Bound states of a tree with eleven attractive vertices and two leads

The wires are AC, CF, GI, GJ, IL, JK, JM, KN of length 1; AB, AD, DE, EG, FH of length 2. Half-infinite leads start at F and J. A continuous ψ has the energy ∫ψ′² + Σαψ(vertex)², with α = −2 at B, C, J, K and L; α = −1 at A, D, E, G, H and I; α = 0 at F, M and N. Count the levels λ = −κ² below the continuum, and bound them.

Bounds on λ and κ are rounded outwards (lower ones down, upper ones up), and for the supersolution κ coth κℓ is rounded down and κ/sinh κℓ up. Percentages and factors come from the printed bounds, and are rounded up.

For given vertex values, named after the vertices, the least energy is approached with ψ linear on the wires and nearly constant on the leads:

A² − 3B²/2 + 3F²/2 + 3G²/2 − H²/2 + I² + J² − L² + M² + N² − AB − 2AC − AD − 2CF − DE − EG − FH − 2GI − 2GJ − 2IL − 2JK − 2JM − 2KN
= −(3/2)(B + A/3)² − (1/2)(H + F)² + 2(F − C/2)² − (1/2)(C + 2A)² + (19/6)(A − 3D/19)² − (3/38)(D + 19E/3)² + (19/6)(E − 3G/19)² − (L + I)² + 2(I − G/2)² + (35/38)(G − 38J/35)² + (M − J)² − (38/35)(J + 35K/38)² + (35/38)(K − 38N/35)² − (3/35)N².

With seven negative squares, there are exactly seven negative levels.

Cutting every wire at its midpoint lowers all levels, and forcing ψ = 0 at a vertex's neighbours raises the lowest. Either way, each attractive vertex is left at the centre of a star, whose κ solves one equation.

vertex | cut star | pinned star
A | κ[tanh(κ/2) + 2 tanh(κ)] = 1, κ ≤ 0.67 | unbound: Σ1/ℓ = 2 ≥ 1
B | κ[tanh(κ)] = 2, κ ≤ 2.066 | κ[coth(2κ)] = 2, κ ≥ 1.99
C, K | κ[2 tanh(κ/2)] = 2, κ ≤ 1.544 | unbound: Σ1/ℓ = 2 ≥ 2
D, E | κ[2 tanh(κ)] = 1, κ ≤ 0.772 | unbound: Σ1/ℓ = 1 ≥ 1
G | κ[2 tanh(κ/2) + tanh(κ)] = 1, κ ≤ 0.745 | unbound: Σ1/ℓ = 5/2 ≥ 1
H | κ[tanh(κ)] = 1, κ ≤ 1.2 | κ[coth(2κ)] = 1, κ ≥ 0.957
I | κ[2 tanh(κ/2)] = 1, κ ≤ 1.044 | unbound: Σ1/ℓ = 2 ≥ 1
J | κ[1 + 3 tanh(κ/2)] = 2, κ ≤ 0.889 | unbound: Σ1/ℓ = 3 ≥ 2
L | κ[tanh(κ/2)] = 2, κ ≤ 2.4 | κ[coth(κ)] = 2, κ ≥ 1.91

So −5.76 ≤ λ₁ ≤ −3.96.

For given vertex values, the least energy plus κ²∫ψ² is a quadratic form. Its matrix Q has the diagonal α + κ×(leads) + Σκ coth κℓ and the off-diagonals −κ/sinh κℓ. At κ = 2.03, (κ coth κℓ, κ/sinh κℓ) is (2.101, 0.543) for ℓ = 1; (2.031, 0.071) for ℓ = 2. Rounded down and applied to (1, 3, 1, 1, 1, 1, 1, 1, 4, 1, 1, 22, 1, 1), Q gives

A: 5.163×1 − 0.071×(3 + 1) − 0.543×1 = 4.336
B: 0.031×3 − 0.071×1 = 0.022
C: 2.202×1 − 0.543×(1 + 1) = 1.116
D: 3.062×1 − 0.071×(1 + 1) = 2.92
E: 3.062×1 − 0.071×(1 + 1) = 2.92
F: 6.162×1 − 0.543×1 − 0.071×1 = 5.548
G: 5.233×1 − 0.071×1 − 0.543×(4 + 1) = 2.447
H: 1.031×1 − 0.071×1 = 0.96
I: 3.202×4 − 0.543×(1 + 22) = 0.319
J: 6.333×1 − 0.543×(1 + 1 + 1) = 4.704
K: 2.202×1 − 0.543×(1 + 1) = 1.116
L: 0.101×22 − 0.543×4 = 0.05
M: 2.101×1 − 0.543×1 = 1.558
N: 2.101×1 − 0.543×1 = 1.558

Such a positive vector with no negative row (a supersolution) makes Q positive semidefinite, so λ₁ ≥ −4.1209. In general Q has one negative pivot for each level below −κ². Take the pivots from A to N.

At κ = 2.023 they are 5.14, 0.023, 2.13, 3.05, 3.05, 6.00, 5.21, 1.02, 3.13, 6.25, 2.14, 0.00034, 2.04, 1.96, and at 2.022 the negative one is L's −0.00071, so −4.0926 ≤ λ₁ ≤ −4.0884.
At κ = 2 they are 5.08, 0.00028, 1.87, 3.00, 3.00, 5.91, 5.15, 1.00, 3.09, 6.16, 2.10, −0.024, 2.02, 1.93, and at 1.999 the negative ones are B's −0.00071 and L's −0.025, so −4.0000 ≤ λ₂ ≤ −3.9960.
At κ = 1.109 they are 2.65, −0.887, 0.512, 1.24, 1.22, 2.30, 2.85, 0.110, 1.52, 2.97, 0.533, −1.07, 1.06, 0.0048, and at 1.108 the negative ones are B's −0.89, L's −1.1 and N's −0.0021, so −1.2299 ≤ λ₃ ≤ −1.2276.
At κ = 1.019 they are 2.43, −0.976, 0.364, 1.06, 1.04, 1.38, 2.63, 0.0015, 1.38, 2.67, 0.380, −1.21, 0.873, −0.942, and at 1.018 the negative ones are B's −0.98, H's −3.5×10⁻⁵, L's −1.2 and N's −0.93, so −1.0384 ≤ λ₄ ≤ −1.0363.
At κ = 0.901 they are 2.16, −1.09, 0.172, 0.779, 0.783, −1.89, 2.35, 0.00073, 1.14, 2.18, 0.162, −1.53, 0.226, −16.9, and at 0.9 the negative ones are B's −1.1, F's −2.0, H's −0.0016, L's −1.4 and N's −11, so −0.8119 ≤ λ₅ ≤ −0.8100.
At κ = 0.616 they are 1.58, −1.37, −0.270, 0.544, 0.177, 3.03, 0.631, −0.359, −0.0018, 891, 0.246, −2.49, 1.32, 0.018, and at 0.615 the negative ones are B's −1.4, C's −0.27, H's −0.37, I's −0.070, L's −2.6 and N's −0.15, so −0.3795 ≤ λ₆ ≤ −0.3782.
At κ = 0.0598 they are 1.01, −1.74, −0.850, 0.0054, −46.4, 2.74, 1.42, −0.594, 0.305, −1.22, 0.818, −4.26, 1.00, 0.00014, and at 0.0597 the negative ones are B's −1.7, C's −0.85, E's −47, H's −0.59, J's −1.2, L's −4.3 and N's −4.5×10⁻⁵, so −0.003577 ≤ λ₇ ≤ −0.003564.

Against those upper bounds, κ² of the deepest cut stars overstates the binding energies by at most 41%, 6.9%, 95%, a factor of 2.4, 78%, a factor of 2.9 and a factor of 222, and the supersolution, with κ set just above the numerical ground state's, overstates the first by at most 0.80%.

With R the inverse of the zero-energy form's matrix, changing one α by −1/Rᵥᵥ makes that form singular, and a level passes through zero.

vertex | α | Rᵥᵥ | the count becomes
A | −1 | 0 | 7 for every α
B | −2 | −2/3 | 6 for α ≥ −1/2
C | −2 | −2 | 6 for α ≥ −3/2
D | −1 | −38/3 | 6 for α ≥ −35/38 ≈ −0.921
E | −1 | 0 | 7 for every α
F | 0 | 0 | 7 for every α
G | −1 | −38/3 | 6 for α ≥ −35/38 ≈ −0.921
H | −1 | −2 | 6 for α ≥ −1/2
I | −1 | −8/3 | 6 for α ≥ −5/8 ≈ −0.625
J | −2 | −35/3 | 6 for α ≥ −67/35 ≈ −1.91
K | −2 | −38/3 | 6 for α ≥ −73/38 ≈ −1.92
L | −2 | −11/3 | 6 for α ≥ −19/11 ≈ −1.73
M | 0 | −32/3 | 6 for α ≥ 3/32 ≈ 0.0938
N | 0 | −35/3 | 6 for α ≥ 3/35 ≈ 0.0857